Freezing one spin at a time: a lower bound for a C₁₂H₁₀ dianion with one square and one hexagon in the Hubbard model

The neutral parent is C₁₂H₁₀, with the SMILES C=CC=C1C2=C(C=C2)C=CC1=C. Its 12 carbons, numbered in that order, have one π orbital each, and the 13 bonds are 1–2–…–8, 9–10–11–12, 4–11, 5–8 and 6–9. The Hamiltonian is H = −t Σ hᵢⱼ + U Σ nᵢ↑nᵢ↓, where hᵢⱼ = Σσ (c†ᵢσ cⱼσ + h.c.) hops along a bond. Here t = 1 and U = 3, so energies are in units of t.

We bound E₀, the lowest energy of this finite lattice model with 14 π electrons, from below using only 12×12 matrices.

Bounds are rounded outwards (lower ones down, upper ones up), unless marked “about”. Gaps and percentages come from the printed numbers.

The Hückel levels are ±2.448, ±1.788, ±1.519, ±1.095, ±0.549 and 0 (twice), so 14 free electrons close a shell below a gap of 0.549. Minimizing the one-body part and the interaction separately gives about −8.80. From above, the best determinant found, which breaks spin symmetry with |n↑ − n↓| up to 0.73, gives −2.828 and a Lanczos vector of spin 0 over 627,264 determinants gives E₀ ≤ −4.150, a correlation energy of 1.322.

Every multiplet has a state with seven electrons of each spin. Write H = H↑ + H↓, where H↑ has the up spins' one-body terms and half of the interaction. The down electrons don't move in H↑ (a Falicov–Kimball model), so its minimum is found by freezing them on seven atoms, raising those by 1.5, and filling the lowest seven levels. H↓ has the same minimum. There are 792 patterns, and all were bounded in interval arithmetic in 0.05 s. These are the lowest eight and the highest two. A bond is cut if just one of its ends holds a frozen electron.

frozen on | equivalent patterns | bonds cut | moving electrons there | energy ≥
{2, 4, 5, 6, 7, 9, 11} | 1 | 8 | 2.78 | −2.5505
{2, 4, 5, 7, 9, 10, 11} | 1 | 9 | 2.80 | −2.5447
{2, 4, 6, 8, 9, 10, 11} | 1 | 9 | 2.78 | −2.5263
{2, 4, 5, 6, 8, 9, 11} | 1 | 8 | 2.82 | −2.4954
{2, 3, 4, 5, 7, 9, 11} | 1 | 9 | 2.83 | −2.4886
{2, 4, 5, 7, 8, 9, 11} | 1 | 9 | 2.85 | −2.4885
{2, 4, 5, 6, 8, 10, 11} | 1 | 8 | 2.76 | −2.4757
{2, 4, 6, 7, 9, 10, 11} | 1 | 7 | 2.82 | −2.4738
{1, 6, 7, 8, 9, 10, 12} | 1 | 5 | 2.94 | −1.6683
{1, 2, 3, 5, 7, 8, 12} | 1 | 5 | 2.81 | −1.6497

With {2, 4, 5, 6, 7, 9, 11} frozen, the filled levels are −1.438, −1.021, −0.963, −0.341, −0.195, 0.560 and 0.847, and the next is 1.671. Before rounding, the filled levels add up to the table's first energy, so E₀ ≥ 2×(−2.5505) = −5.1010. That closes 80% of the distance from −8.80 to the upper bound and leaves 72% of the correlation energy.

Nothing yet makes the frozen and the moving electrons share one density, as the two spins do at Sᶻ = 0 in any multiplet. Adding Σ wᵢ(nᵢ↑ − nᵢ↓) to H↑ and subtracting it from H↓ leaves H unchanged, and keeps the halves mirror images. A moving electron now pays wᵢ and a frozen one −wᵢ. The table gives densities per spin and atom for the pattern above, each rounded on its own, and tuned values of w, with w₁ = 0.

atom | frozen | moving | trial state | w
1 | 0 | 0.87 | 0.57 | 0
2 | 1 | 0.28 | 0.55 | −0.12
3 | 0 | 0.82 | 0.61 | −0.04
4 | 1 | 0.51 | 0.56 | −0.13
5 | 1 | 0.44 | 0.61 | −0.05
6 | 1 | 0.57 | 0.61 | −0.05
7 | 1 | 0.28 | 0.60 | 0
8 | 0 | 0.84 | 0.60 | 0
9 | 1 | 0.35 | 0.56 | −0.11
10 | 0 | 0.80 | 0.60 | −0.05
11 | 1 | 0.35 | 0.55 | −0.14
12 | 0 | 0.89 | 0.58 | 0.03

lowest patterns now | bonds cut | filled levels' sum ≥ | Σw over the pattern | energy ≥
{2, 5, 6, 7, 8, 9, 11} | 7 | −2.7380 | −0.47 | −2.2680
{1, 2, 3, 6, 8, 9, 11} | 9 | −2.7276 | −0.46 | −2.2676
{3, 5, 6, 7, 8, 9, 11} | 7 | −2.6572 | −0.39 | −2.2672
{1, 3, 4, 6, 8, 10, 11} | 10 | −2.6764 | −0.41 | −2.2664
{1, 2, 4, 5, 6, 8, 10} | 8 | −2.6656 | −0.4 | −2.2656
{2, 4, 5, 7, 9, 10, 12} | 11 | −2.6951 | −0.43 | −2.2651

So E₀ ≥ 2×(−2.2680) = −4.5360, and the gap shrinks by 59%, to 29% of the correlation energy. For other U and electron numbers N the same steps give:

U | N | a lowest pattern at w = 0 | bonds cut | E₀ ≥ | with tuned w | E₀ ≤ (determinant)
−4 | 14 | {1, 3, 4, 6, 8, 10, 12} | 12 | −35.917 | −35.630 | −33.550
0.5 | 14 | {2, 4, 5, 7, 9, 10, 11} | 9 | −12.930 | −12.818 | −12.739
2 | 14 | {2, 4, 5, 7, 9, 10, 11} | 9 | −7.994 | −7.577 | −6.595
4 | 14 | {2, 4, 5, 6, 7, 9, 11} | 8 | −2.414 | −1.763 | 0.475
8 | 14 | {3, 4, 5, 6, 7, 9, 11} | 6 | 7.154 | 7.850 | 10.797
16 | 14 | {3, 4, 5, 6, 7, 8, 11} | 4 | 23.946 | 24.670 | 27.469
3 | 12 | {1, 3, 5, 7, 9, 11} | 13 | −9.402 | −9.402 | −7.333
3 | 16 | {2, 3, 4, 5, 6, 9, 10, 11} | 4 | −0.070 | 0.887 | 2.337